Ground state of a quantum graph with one independent loop and eight Dirichlet ends

The wires are AB, DF, HJ, AO, EO, JO of length 1; AC, BD, DE, DG, EG, EH, FI, BO, FO, GO, HO, JO of length 2. On each, the Hamiltonian is −d²/dx². At an end marked O, ψ = 0. At the vertices A to J, ψ is continuous and its outgoing slopes add up to zero. Bound the lowest level λ₁.

Bounds are rounded outwards (lower ones down, upper ones up), and the tabulated energies are rounded up. Gaps come from the printed bounds.

The total length is 30, and cutting AC or FI would isolate a part from O, so rearrangement onto an interval with one free end gives λ₁ ≥ π²/3600 ≥ 0.00274.

The torsion function w solves −w″ = 1. Its vertex values, named after the vertices, obey Σ(own − neighbour's)/ℓ = Σℓ/2, summed over a vertex's wires, of lengths ℓ:

5A − 2B − C = 4
−2A + 4B − D = 5
−A + C = 2
−B + 5D − E − 2F − G = 7
−D + 5E − G − H = 7
−2D + 4F − I = 5
−D − E + 3G = 6
−E + 4H − 2J = 5
−F + I = 2
−2H + 5J = 4

So (A, B, C, D, E, F, G, H, I, J) = (1333, 1691, 1983, 2473, 1583, 2407, 2002, 1165, 3057, 726)/325.

wire | ℓ | w, with x from the first end | maximum | ∫w | ∫w²
AB | 1 | 1333/325 + 1041x/650 − x²/2 | 5.203 at B | 4.74 | 22.53
AC | 2 | 1333/325 + 2x − x²/2 | 6.102 at C | 10.87 | 59.79
BD | 2 | 1691/325 + 716x/325 − x²/2 | 7.609 at D | 13.48 | 91.85
DE | 2 | 2473/325 − 24x/65 − x²/2 | 7.609 at D | 13.15 | 87.71
DF | 1 | 2473/325 + 193x/650 − x²/2 | 7.653 at x = 193/650 | 7.59 | 57.63
DG | 2 | 2473/325 + 179x/650 − x²/2 | 7.647 at x = 179/650 | 563/39 | 104.59
EG | 2 | 1583/325 + 1069x/650 − x²/2 | 6.223 at x = 1069/650 | 11.70 | 68.74
EH | 2 | 1583/325 + 116x/325 − x²/2 | 4.934 at x = 116/325 | 9.12 | 41.93
FI | 2 | 2407/325 + 2x − x²/2 | 9.406 at I | 17.48 | 153.47
HJ | 1 | 233/65 − 553x/650 − x²/2 | 3.585 at H | 2.99 | 9.11
AO | 1 | 1333/325 − 2341x/650 − x²/2 | 4.102 at A | 2.13 | 5.96
BO | 2 | 1691/325 − 1041x/650 − x²/2 | 5.203 at B | 5.87 | 21.78
EO | 1 | 1583/325 − 2841x/650 − x²/2 | 4.871 at E | 2.52 | 8.32
FO | 2 | 2407/325 − 1757x/650 − x²/2 | 7.406 at F | 8.07 | 41.77
GO | 2 | 154/25 − 52x/25 − x²/2 | 154/25 at G | 6.83 | 29.67
HO | 2 | 233/65 − 103x/130 − x²/2 | 3.585 at H | 4.25 | 11.22
JO | 1 | 726/325 − 1127x/650 − x²/2 | 2.234 at J | 1.20 | 1.86
JO | 2 | 726/325 − 38x/325 − x²/2 | 2.234 at J | 2.90 | 5.08

For a positive function, the least value of −w″/w is a lower bound (Barta), so λ₁ ≥ 1/max w ≥ 0.1063. As a trial state, w gives λ₁ ≤ ∫w/∫w² ≈ 139.3/823.0, at most 0.1693.

Grounding one more vertex (ψ = 0 there) gives a lowest level of at most λ₂. The new torsion function peaks at 8.895 for A, 8.220 for B, 9.212 for C, 29/6 for D, 215/27 for E, 5.473 for F, 7.809 for G, 9.145 for H, 6.267 for I and 9.320 for J. With D grounded it has A = 17/6, B = 8/3, C = 29/6, E = 531/209, F = 7/3, G = 595/209, H = 597/209, I = 13/3, J = 406/209 and peaks at C, so Barta gives λ₂ ≥ 0.206.

With more digits, the energy of w is 139.323/823.007 ≈ 0.169285, and its variance is 30/823.007 − 0.169285² ≈ 0.007794. Temple's bound is 0.169285 − 0.007794/(0.206 − 0.169285), which leaves nothing. Each further step solves −v″ = w and replaces w by v. The table gives its energy and variance, and Temple's bound both with λ₂ ≥ 0.206 and with λ₂ ≥ 0.299, which an exact count of levels proves.

step | upper | variance | lower, with 0.206 | with 0.299 | smaller gap/upper | time so far
1 | 0.169286 | 0.007794 | no bound | 0.1091 | 36% | <1 ms
2 | 0.1594 | 0.000395 | 0.1509 | 0.1565 | 1.8% | 3 ms
3 | 0.15797 | 6.8×10⁻⁵ | 0.15655 | 0.15748 | 0.31% | 5 ms
4 | 0.157681 | 1.44×10⁻⁵ | 0.15738 | 0.15757 | 0.070% | 8 ms